Charge transfer with five strictly correlated electrons on 9 sites of a body-centred cubic lattice

A finite lattice model has five electrons, at most one per site. With coordinates in units of 1/√3, the sites are A (0,2,0), B (2,2,0), C (0,4,0), D (1,1,1), E (1,3,1), F (2,0,2), G (0,2,2), H (2,2,2), J (3,1,3). The Coulomb pair energy 36/r is rounded to w = 36, 31, 22, 19, 18, 14, 13, 12 at squared distances r² = 1, 4/3, 8/3, 11/3, 4, 19/3, 8, 9. For 0 ≤ x ≤ 0.7 the mean occupations are ρ = A 1 − x, B 0.1 + x, C 0.9 − x, D 0.3, E 0.9 − x, F 0.4, G 0.9, H 0.2 + x, J 0.3 + x. A plan is a mixture of configurations (lists of occupied sites) with these means, and V(x) is the least mean repulsion of any plan.

The pair energies are
   B  C  D  E  F  G  H  J
A 31 31 36 36 18 31 22 14
B    22 36 36 22 22 31 19
C       19 36 13 22 18 12
D          31 36 36 36 22
E             19 36 36 18
F                22 31 36
G                   31 19
H                      36

Lower bounds. For a potential u on the sites, let c be the least of repulsion minus summed u over the 126 configurations. Averaging over a plan gives V(x) ≥ c + Σ u_i ρ_i(x), a line of slope u_B + u_H + u_J − u_A − u_C − u_E. Each u below is optimal at the stated x, and a configuration that attains c is in brackets.
1. At x = 0, u = (63, 42, 35, 59, 80, 9, 59, 44, 0) has c = 261 − 243 = 18 (ABCGH) and Σuρ = 253.9 − 92x, so V ≥ 271.9 − 92x.
2. At x = 0.7, u = (24, 37, 0, 56, 47, 37, 37, 67, 35) has c = 256 − 200 = 56 (ABGHJ) and Σuρ = 158.8 + 68x, so V ≥ 214.8 + 68x.
3. Lines 1 and 2 cross at x ≈ 0.36, where u = (25, 20, 0, 34, 42, 7, 25, 36, 4) has c = 262 − 116 = 146 (ABEGJ) and Σuρ = 108.7 − 7x, so V ≥ 254.7 − 7x.
4. Lines 1 and 3 cross at x ≈ 0.20, where u = (50, 33, 24, 48, 67, 11, 46, 42, 0) has c = 261 − 195 = 66 (ABCGH) and Σuρ = 203.8 − 66x, so V ≥ 269.8 − 66x.
5. Lines 2 and 3 cross at x ≈ 0.53, where u = (24, 24, 0, 43, 46, 17, 34, 46, 15) has c = 256 − 143 = 113 (ABGHJ) and Σuρ = 131.8 + 15x, so V ≥ 244.8 + 15x.
6. Lines 1 and 4 cross at x ≈ 0.08, where u = (54, 33, 26, 50, 71, 9, 50, 44, 0) has c = 261 − 207 = 54 (ABCGH) and Σuρ = 217 − 74x, so V ≥ 271 − 74x.
7. Lines 3 and 4 cross at x ≈ 0.26, where u = (36, 31, 10, 46, 53, 9, 32, 42, 0) has c = 261 − 151 = 110 (ABCGH) and Σuρ = 150.4 − 26x, so V ≥ 260.4 − 26x.
8. Lines 2 and 5 cross at x ≈ 0.57, where u = (27, 27, 0, 49, 42, 28, 33, 50, 23) has c = 261 − 165 = 96 (ABFGH) and Σuρ = 140 + 31x, so V ≥ 236 + 31x.
9. Lines 4 and 6 cross at x = 0.15, where u = (52, 31, 24, 48, 67, 9, 48, 42, 0) has c = 261 − 197 = 64 (ABCGH) and Σuρ = 206.6 − 70x, so V ≥ 270.6 − 70x.
10. Lines 4 and 7 cross at x ≈ 0.24, where u = (38, 33, 12, 48, 55, 11, 34, 42, 0) has c = 261 − 159 = 102 (ABCGH) and Σuρ = 159.4 − 30x, so V ≥ 261.4 − 30x.
11. Lines 2 and 8 cross at x ≈ 0.57, where u = (27, 37, 0, 59, 46, 38, 37, 64, 33) has c = 261 − 203 = 58 (ABFGH) and Σuρ = 161 + 61x, so V ≥ 219 + 61x.

Upper bounds. At both ends, and wherever the highest line changes, a plan attains it:
x = 0: 0.4 ACEFG + 0.1 ABCGH + 0.1 ACDEG + 0.1 ACDEJ + 0.1 ACEGH + 0.1 ACEGJ + 0.1 ADEGJ costs 0.4·264 + 0.1·261 + 0.1·314 + 0.1·255 + 0.1·299 + 0.1·255 + 0.1·279 = 271.9.
Lines 1 and 6, x = 0.9/18 = 0.05: 0.4 ACEFG + 0.15 ABCGH + 0.15 ADEGJ + 0.1 ACDEJ + 0.1 ACEGH + 0.05 ACEGJ + 0.05 CDEGJ costs 0.4·264 + 0.15·261 + 0.15·279 + 0.1·255 + 0.1·299 + 0.05·255 + 0.05·251 = 267.3.
Lines 6 and 9, x = 0.4/4 = 0.1: 0.3 ACEFG + 0.2 ABCGH + 0.1 ACDEJ + 0.1 ACEGJ + 0.1 ADEGJ + 0.1 AEFGH + 0.1 CDEGJ costs 0.3·264 + 0.2·261 + 0.1·255 + 0.1·255 + 0.1·279 + 0.1·282 + 0.1·251 = 263.6.
Lines 9 and 4, x = 0.8/4 = 0.2: 0.2 ABEGJ + 0.2 ACFGH + 0.2 CDEGJ + 0.1 ABCGH + 0.1 ACDEJ + 0.1 ACEFG + 0.1 AEFGH costs 0.2·262 + 0.2·239 + 0.2·251 + 0.1·261 + 0.1·255 + 0.1·264 + 0.1·282 = 256.6.
Lines 4 and 10, x = 8.4/36 = 7/30: 4/15 ACFGH + 7/30 ABEGJ + 7/30 CDEGJ + 1/15 ABCGH + 1/15 ACDEJ + 1/15 AEFGH + 1/30 ABEFG + 1/30 ACEFH costs (4/15)·239 + (7/30)·262 + (7/30)·251 + (1/15)·261 + (1/15)·255 + (1/15)·282 + (1/30)·273 + (1/30)·260 = 254.4.
Lines 10 and 7, x = 1/4 = 0.25: 0.25 ABEGJ + 0.25 ACFGH + 0.2 CDEGJ + 0.1 AEFGH + 0.05 ABCGH + 0.05 ACDEJ + 0.05 ACEFH + 0.05 BCDGJ costs 0.25·262 + 0.25·239 + 0.2·251 + 0.1·282 + 0.05·261 + 0.05·255 + 0.05·260 + 0.05·229 = 253.9.
Lines 7 and 3, x = 5.7/19 = 0.3: 0.3 ABEGJ + 0.3 ACFGH + 0.2 CDEGJ + 0.1 ADEHJ + 0.1 BCFGH costs 0.3·262 + 0.3·239 + 0.2·251 + 0.1·287 + 0.1·234 = 252.6.
Lines 3 and 5, x = 9.9/22 = 0.45: 0.3 ABGHJ + 0.25 BCFGH + 0.2 CDEGJ + 0.15 AEFGJ + 0.1 ADEHJ costs 0.3·256 + 0.25·234 + 0.2·251 + 0.15·249 + 0.1·287 = 251.55.
Lines 5 and 8, x = 8.8/16 = 0.55: 0.3 ABGHJ + 0.2 BEFGJ + 0.2 CDGHJ + 0.15 BCFGH + 0.1 ADEHJ + 0.05 AEFGJ costs 0.3·256 + 0.2·249 + 0.2·251 + 0.15·234 + 0.1·287 + 0.05·249 = 253.05.
Lines 8 and 11, x = 17/30: 0.3 ABGHJ + 7/30 BEFGJ + 7/30 CDGHJ + 0.1 BCFGH + 1/15 ADEHJ + 1/30 ABFGH + 1/30 AEFHJ costs 0.3·256 + (7/30)·249 + (7/30)·251 + 0.1·234 + (1/15)·287 + (1/30)·261 + (1/30)·266 = 7607/30.
Lines 11 and 2, x = 4.2/7 = 0.6: 0.3 ABGHJ + 0.2 BEFGJ + 0.2 CDGHJ + 0.1 AEFHJ + 0.1 BCFGH + 0.1 BDGHJ costs 0.3·256 + 0.2·249 + 0.2·251 + 0.1·266 + 0.1·234 + 0.1·288 = 255.6.
x = 0.7: 0.2 ABGHJ + 0.2 BDGHJ + 0.2 BFGHJ + 0.1 AEFHJ + 0.1 BCGHJ + 0.1 BEFGJ + 0.1 CDGHJ costs 0.2·256 + 0.2·288 + 0.2·269 + 0.1·266 + 0.1·232 + 0.1·249 + 0.1·251 = 262.4.
Mixing neighbouring plans attains it in between, so V is exact throughout. Its greatest sag below its end-to-end chord is 15.23, and relative to that the largest gap was 86% with 2 lines, 21% with 3, 12% with 4, 5.5% with 5 or 6, 1.7% with 7, 1.3% with 8 and 1.2% with 9 or 10.

At a kink two potentials are optimal, so their difference stops a combination of counts n from fluctuating:
x | slope | in every optimal plan
0.05 | −92 → −74 | n(FHJ) = 1
0.1 | −74 → −70 | n(FJ) − n(E) = 0
0.2 | −70 → −66 | n(BF) − n(AG) = −1
7/30 | −66 → −30 | n(ACEG) = 3
0.25 | −30 → −26 | n(HJ) = 1
0.3 | −26 → −7 | 15n(J) + 9n(F) + 5n(H) + 4n(G) + n(C) − n(D) = 19, and also n(FJ) = 1
0.45 | −7 → 15 | 7n(J) + 6n(FH) + 5n(DG) − 4n(C) − 5n(A) = 13, and also n(AC) = 1
0.55 | 15 → 31 | 8n(F) + 5n(J) + 3n(D) + n(H) − 3n(C) − 4n(G) − 7n(E) = 2, and also n(FHJ) = 2
17/30 | 31 → 61 | 2n(H) − 3n(EG) − 5n(AC) = −6, and also n(ACEG) = 2
0.6 | 61 → 68 | 3n(H) + 2n(J) + n(E) − n(F) − 3n(AD) = 2
For any bias b between −66 and −30, V(x) − bx is least at x = 7/30.